Model of an ion on a combination sideband and a blue sideband: lowest level of a sector

A doublet (σz = ±1, σ₊ = σ₋† = |↑⟩⟨↓|) couples to untruncated oscillators a and b. In units of a's quantum,
H = a†a + b†b + 0.1σz + 0.2(abσ₊ + a†b†σ₋) + 0.6(a†σ₊ + aσ₋).
Enclose the lowest energy E among the states that H connects to |0,0,↓⟩ (no quanta in a, none in b).

Bounds are rounded outwards (lower ones down, upper ones up). Gaps, misses and percentage errors come from the printed numbers.

abσ₊ annihilates |0,0,↓⟩, and a†σ₊ and a†b†σ₋ alternately generate |0,0,↓⟩, |1,0,↑⟩, |2,1,↓⟩, |3,1,↑⟩, |4,2,↓⟩, …. In this chain d(n) = ⟨n|H|n⟩ and β(n) = ⟨n−1|H|n⟩², counting sites from 0.
|2j,j,↓⟩: d(2j) = 2j + j − 0.1 = 3j − 0.1, β(2j) = 0.04j(2j).
|2j+1,j,↑⟩: d(2j+1) = (2j+1) + j + 0.1 = 3j + 1.1, β(2j+1) = 0.36(2j+1).
Thus d = −0.1, 1.1, 2.9, 4.1, 5.9, 7.1, 8.9, 10.1, … and β = 0, 0.36, 0.08, 1.08, 0.32, 1.8, 0.72, 2.52, ….

For any weight q > 0, a link can lower the energy by at most qψ(n)² + (β/q)ψ(n−1)², by a completed square. So H ≥ diag R, with R(n) = d(n) − q(n) − β(n+1)/q(n+1) and q(0) = 0. The weights q(2j) = 1.25(2j) and q(2j+1) = 1.25(2j+1) give
R(2j) = 3j − 0.1 − 1.25(2j) − 0.288 = 0.5j − 0.388,
R(2j+1) = 3j + 1.1 − 1.25(2j+1) − 0.032(j+1) = 0.468j − 0.182.
So R = −0.388, −0.182, 0.112, 0.286, 0.612, … and E ≥ R(0) = −0.388.

Now keep sites 0 to 3 exact. Beyond site 3, R(n) ≥ R(4) = 0.612 ≥ x = −0.3526, so there the pivots of H − x, eliminated inwards by p(n) = d(n) − x − β(n+1)/p(n+1), are at least q(n). From q(4) = 5, rounding down:
p(3): 4.4526 − 0.32/5 → 4.3886
p(2): 3.2526 − 1.08/4.3886 → 3.0065
p(1): 1.4526 − 0.08/3.0065 → 1.4259
p(0): 0.2526 − 0.36/1.4259 → 0.0001
All are positive, so E ≥ −0.3526. The state ψ = (100, −42, 4, −1) has Σψ² = 11781 and Σdψ² = −1000 + 1940.4 + 46.4 + 4.1 = 990.9, and the links subtract 2(4200√0.36 + 168√0.08 + 4√1.08) ≥ 5143.3, so ⟨H⟩ ≤ (990.9 − 5143.3)/11781 ≤ −0.3524.

The coupling lowers the level by S = d(0) − E ≈ 0.252. Each row is a separate certificate, whose pivots keep more digits than the worked ones.
last site kept | lower (pivots) | upper (chain cut there) | gap/S | time
1 | −0.3533 | −0.3485 | 0.019 | 2 ms
2 | −0.35254 | −0.35217 | 0.0015 | 3 ms
3 | −0.3524779 | −0.3524731 | 1.9e-5 | 3 ms
4 | −0.35247707 | −0.35247688 | 7.5e-7 | 3 ms
5 | −0.3524770353 | −0.3524770332 | 8.3e-9 | 3 ms

The bound −0.388 misses by 14% of S, of which 89% is ⟨R⟩ − R(0) and 11% the dropped squares. Uncertified, ⟨a†a⟩ ≈ 0.153, ⟨b†b⟩ ≈ 0.00140 and ⟨σz⟩ ≈ −0.699.

Second-order perturbation theory about site 0 gives −0.1 − 0.36/1.2 ≈ −0.40000, which is too low by 19% of S. Fourth order adds (0.36/1.2²)(0.36/1.2 − 0.08/3) ≈ 0.06833, and the sum, −0.33167, is too high by 8.3% of S.

With the couplings scaled by λ, new round weights, and the miss and S taken from each row's upper bound:
λ | bound from the least R | E | its miss/S
0.25 | −0.118750 | [−0.118491, −0.118490] | 1.4%
0.5 | −0.172000 | [−0.171174, −0.171173] | 1.2%
1.5 | −0.748 | [−0.596, −0.595] | 31%
2 | −1.252 | [−0.874, −0.873] | 49%
3 | −2.70 | [−1.51, −1.50] | 86%